Certified correlations of a spin-½ Heisenberg strip with five sites and two triangles per cell

Each cell n ∈ ℤ has spins aₙ, bₙ, cₙ, dₙ and fₙ of length ½ (ħ = 1), and

H = Σₙ [aₙ·bₙ + dₙ·fₙ + aₙ·cₙ + cₙ·fₙ + bₙ·cₙ + cₙ·dₙ + fₙ·aₙ₊₁].

Bound the mean of O = aₙ·bₙ, averaged over n, in every ground state, and then other correlations.

Bounds, including those on probabilities, are rounded outwards (lower ones down, upper ones up). Widths and probabilities come from the printed bounds.

The spectrum of O runs from −0.75 to 0.25. A matrix-product state of bond dimension χ = 48 has energy at most U = −1.9721 per cell. A ground state of H is a trial state for H + tΣₙO, so if that operator's energy is at least L(t), then t⟨O⟩ ≥ L(t) − U.

For t = 0.5, that operator is the sum of the translates of

K = 1.5 a₂·b₂ + d₂·f₂ + a₂·c₂ + c₂·f₂ + b₂·c₂ + c₂·d₂ + 0.75 f₁·a₂ + 0.25 f₂·a₃.

The sectors of K begin at −2.2044 for total spin ½, −1.997 for 3/2, −0.675 for 5/2 and 1.875 for 7/2. So ⟨O⟩ ≥ (−2.205 + 1.9721)/0.5 ≥ −0.466.

For t = −0.25, take

K = 0.35 a₁·b₁ + 0.4 a₂·b₂ + d₁·f₁ + 0.6 a₁·c₁ + 0.4 a₂·c₂ + c₁·f₁ + 0.8 b₁·c₁ + 0.2 b₂·c₂ + c₁·d₁ + f₁·a₂.

The lowest sectors of K begin at −1.948 for total spin 0, −1.944 for 1 and −1.769 for 2. So ⟨O⟩ ≤ (−1.948 + 1.9721)/(−0.25) ≤ −0.096.

Averaged over translations, any state's density matrix on the consecutive sites b₁, c₁, d₁, f₁, a₂, b₂, c₂, d₂, f₂, a₃, b₃ (written b₁…b₃) has equal marginals on its first and last six spins. Minimizing the energy over all such matrices, at round values of t picked with hindsight from the optimization below, gives:

t | L(t) | ⟨O⟩
−0.5 | −1.932 | ≤ −0.080
−0.2 | −1.9357 | ≤ −0.182
−0.1 | −1.9572 | ≤ −0.149
0.1 | −2.0124 | ≥ −0.403
0.2 | −2.0455 | ≥ −0.367
0.5 | −2.167 | ≥ −0.390

With t optimized for each side, and shown rounded, the interval closes as follows. Each row rests on separate certificates, which are not printed. At infinite t, H drops out, which leaves a bound on O alone, such as an end of its spectrum. Widths are fractions of the operator's spectral range.

best cluster tried of each length, by L(0) | L(0) | best t (lower, upper) | ⟨O⟩ | width | time
a₁…a₂ | −2.25001 | ∞, −0.3711 | −0.75 to −0.001 | 75% | 0.06 s
f₁…a₃ | −2.019 | 0.527, −0.3149 | −0.464 to −0.032 | 43% | 0.09 s
a₁…c₂ | −2.003 | 0.46, −0.231 | −0.444 to −0.130 | 31% | 0.1 s
a₁…d₂ | −1.992 | 0.34, −0.266 | −0.393 to −0.161 | 23% | 0.2 s
a₁…f₂ | −1.991 | 0.337, −0.323 | −0.392 to −0.169 | 22% | 0.5 s
b₁…b₃ | −1.983 | 0.24, −0.219 | −0.366 to −0.182 | 18% | 3 s

Without any U, b₁…b₃ allows −0.75 to 0.25; with U = −0.966 (χ = 1), −0.75 to 0.25; with U = −1.899 (χ = 2), −0.521 to 0.045; with U = −1.958 (χ = 4), −0.412 to −0.129.

The same method bounds other means. The last two columns, from the density matrix that gives L(0) and from the trial state, are uncertified.

operator | spectral range | proved on b₁…b₃ | width | at L(0) | trial state
aₙ·bₙ | 1 | −0.366 to −0.182 | 18% | −0.276 | −0.264
aₙ·cₙ | 1 | −0.081 to 0.107 | 19% | 0.023 | 0.014
bₙ·cₙ | 1 | −0.542 to −0.349 | 19% | −0.448 | −0.442
fₙ·aₙ₊₁ | 1 | −0.643 to −0.519 | 12% | −0.584 | −0.587
bₙ·dₙ | 1 | 0.029 to 0.209 | 18% | 0.143 | 0.144
dₙ·aₙ₊₁ | 1 | 0.050 to 0.177 | 13% | 0.119 | 0.115
aₙ·dₙ | 1 | −0.139 to 0.059 | 20% | −0.036 | −0.027
cₙ·aₙ₊₁ | 1 | −0.097 to 0.069 | 17% | −0.011 | −0.007
dₙ·bₙ₊₁ | 1 | −0.306 to −0.112 | 19% | −0.205 | −0.165

These averages over n have consequences. The spins bₙ and cₙ are entangled for at least some n, as −0.349 < −0.25, the limit for separable states, and form a singlet with mean probability 59.9 to 79.2%. The spins fₙ and aₙ₊₁ are entangled for at least some n, as −0.519 < −0.25, and form a singlet with mean probability 76.9 to 89.3%. The signs of ⟨aₙ·cₙ⟩, ⟨aₙ·dₙ⟩ and ⟨cₙ·aₙ₊₁⟩ stay open.